Bounds on the magnetization of the Hubbard model on a chain with four-rings and five sites per cell at n = 1

Spin-½ electrons move on an infinite one-dimensional lattice with sites A, B, C, D and E in each cell. Each cell's bonds, with the far end's cell offset in brackets, are of four types:
  α: A–E
  β: B–C, B–D
  γ: C–E, D–E
  δ: A–A(1)
Coordination numbers are 3 for A and E, and 2 for B, C and D.

  H = −Σ_bonds t T_ij + Σ_sites (U/2) q_i²,

with T_ij = Σ_σ (c†_iσ c_jσ + h.c.) and q_i = n_i − 1. Here t = 1 and U = 4. There is n = 1 electron per site. Let m be twice the total Sᶻ per site, and e(m) the lowest energy per site at that m. How large can m be in a ground state, with and without a field term −b m?

Bounds are rounded outwards (lower ones down, upper ones up), the lines' intercepts down and trial values Φ up; a tiny safety margin can shift even round values. Percentages come from the printed numbers, and the percentage of saturation is rounded up.

Lower bounds come from Anderson's argument. In a symmetry-averaged state equivalent terms have equal means, so one cell of H − 2bSᶻ has the same mean as any cluster operator h with the same total coefficient for each type of term. That mean is at least the lowest level of h over all particle numbers, or the sum of these if several clusters share h. The equivalent sites are C ~ D. The coefficients are optimized on the sites A0 B0 C0 E0 (I) and A0 A1 E1 A2 (II), and then on A0 A1 B1 C1 D1 E1 A2, in 2 s a point. Sites are named by position, so B1 is site B of cell 1. Upper bounds are from matrix-product states of bond dimension up to 56. The gap between the two is given relative to the energy 0.598 that the lowest trial state gains over uncorrelated sites, filled at random so as to minimize just the on-site terms. These have energy 0.

At m = 1/5, with sites numbered from 1 as listed, the coefficients on four sites, at b = 0.39, round to
  h on I = −0.64 T_14 − 2 T_23 − 2 T_34 − 0.09 q_1² + 2 q_2² + 4 q_3² + 2.02 q_4² − 0.36 Sᶻ_1 − 0.78 Sᶻ_2 − 1.56 Sᶻ_3 − 0.78 Sᶻ_4.
  h on II = −0.36 T_23 − (T_12 + T_24)/2 + 0.31(q_1² + q_4²)/2 + 1.78 q_2² − 0.02 q_3² − 0.05(Sᶻ_1 + Sᶻ_4)/2 − 0.37 Sᶻ_2.
With 0, 1, 2, … electrons the lowest levels are about 7.93, 1.26, −1.98, −3.656, −3.655, −3.656, −1.98, 1.26, 7.93 on I; 2.07, −0.19, −0.78, −0.879, −0.882, −0.879, −0.78, −0.19, 2.07 on II. The proved minima give e ≥ [−3.6561 − 0.8818 + 0.39]/5 ≥ −0.830. A separate certificate, not shown, has less rounded coefficients, and its own minima over all particle numbers give −0.829.

At m = 13/15, the coefficients on four sites, at b = 1.39, round to
  h on I = −0.35 T_14 − 2 T_23 − 2 T_34 − 0.05 q_1² + 2 q_2² + 4 q_3² + 0.99 q_4² − 0.29 Sᶻ_1 − 2.78 Sᶻ_2 − 5.56 Sᶻ_3 − 2 Sᶻ_4.
  h on II = −0.65 T_23 − (T_12 + T_24)/2 + 0.41(q_1² + q_4²)/2 + 1.64 q_2² + 1.01 q_3² − 1.02(Sᶻ_1 + Sᶻ_4)/2 − 1.47 Sᶻ_2 − 0.78 Sᶻ_3.
The levels are about 6.94, −1.30, −4.22, −5.316, −5.322, −5.316, −4.22, −1.30, 6.94 on I; 3.06, 0.19, −0.99, −1.45, −1.637, −1.45, −0.99, 0.19, 3.06 on II. The proved minima give e ≥ [−5.3223 − 1.6366 + 1.39 × 13/3]/5 ≥ −0.188. A separate certificate with less rounded coefficients gives −0.187.

The table's other lower bounds, including all those on 7 sites, come from separate certificates that are not shown. Unless stated otherwise, what follows uses the better lower bound in each row. Full polarization is m = 1. Each certificate holds at every m, as a line of slope b below e(m).
m | lower bound, 4 sites | lower bound, 7 sites | upper bound | gap | the better bound's line
0 | −0.874 | −0.640 | −0.598 | 7.0% | −0.64
1/5 | −0.829 | −0.616 | −0.585 | 5.2% | −0.649 + 0.161m
2/5 | −0.714 | −0.582 | −0.539 | 7.2% | −0.684 + 0.253m
3/5 | −0.522 | −0.442 | −0.414 | 4.7% | −0.973 + 0.884m
4/5 | −0.279 | −0.259 | −0.218 | 6.9% | −1.031 + 0.965m
13/15 | −0.187 | −0.180 | −0.149 | 5.2% | −1.35 + 1.349m
The fully polarized state is a single product state, with e(1) = 0 exactly.

Without a field, no line may lie above a trial energy at the ground state's m. Here the state with m = 0 reaches −0.598, so m ≤ (−0.598 + 0.649)/0.161 ≤ 0.32. That is 32% of saturation at most. The lattice is bipartite with equal sublattices and half filled, so by Lieb's theorem finite periodic samples of even length have singlet ground states. By convexity and spin reversal e(0) is the minimum, so full polarization costs at least 0.000 + 0.598 = 0.598 and at most 0.000 + 0.640 = 0.64 per site. To beat the state with m = 13/15, saturation needs b ≥ (0.000 + 0.149)/(2/15) ≥ 1.117.

In a field, m minimizes e − bm. A line a + sm and a trial value Φ of e − bm then require a + (s − b)m ≤ Φ.
  At b = 0.3 the state with m = 2/5 reaches −0.659, so m ≥ (−0.659 + 0.649)/(0.161 − 0.3) ≥ 0.07 and m ≤ (−0.659 + 0.973)/(0.884 − 0.3) ≤ 0.54.
  At b = 0.5 the state with m = 2/5 reaches −0.739, so m ≥ (−0.739 + 0.649)/(0.161 − 0.5) ≥ 0.26 and m ≤ (−0.739 + 0.973)/(0.884 − 0.5) ≤ 0.61.
  At b = 0.8 the state with m = 3/5 reaches −0.894, so m ≥ (−0.894 + 0.684)/(0.253 − 0.8) ≥ 0.38 and m ≤ (−0.894 + 1.031)/(0.965 − 0.8) ≤ 0.84.
  At b = 1.1 the state with m = 13/15 reaches −1.102, so m ≥ (−1.102 + 0.973)/(0.884 − 1.1) ≥ 0.59.

Convexity also brackets the field that holds a given m between chords (lower limits under 0.01 are left out):
  m = 1/5: b ≤ (−0.539 + 0.616)/0.2 ≤ 0.39
  m = 2/5: b ≥ (−0.582 + 0.598)/0.4 ≥ 0.04 and b ≤ (−0.414 + 0.582)/0.2 ≤ 0.84
  m = 3/5: b ≥ (−0.442 + 0.539)/0.2 ≥ 0.48 and b ≤ (−0.149 + 0.442)/(4/15) ≤ 1.10
  m = 4/5: b ≥ (−0.259 + 0.414)/0.2 ≥ 0.77 and b ≤ (0.000 + 0.259)/0.2 ≤ 1.30
  m = 13/15: b ≥ (−0.180 + 0.414)/(4/15) ≥ 0.87 and b ≤ (0.000 + 0.180)/(2/15) ≤ 1.35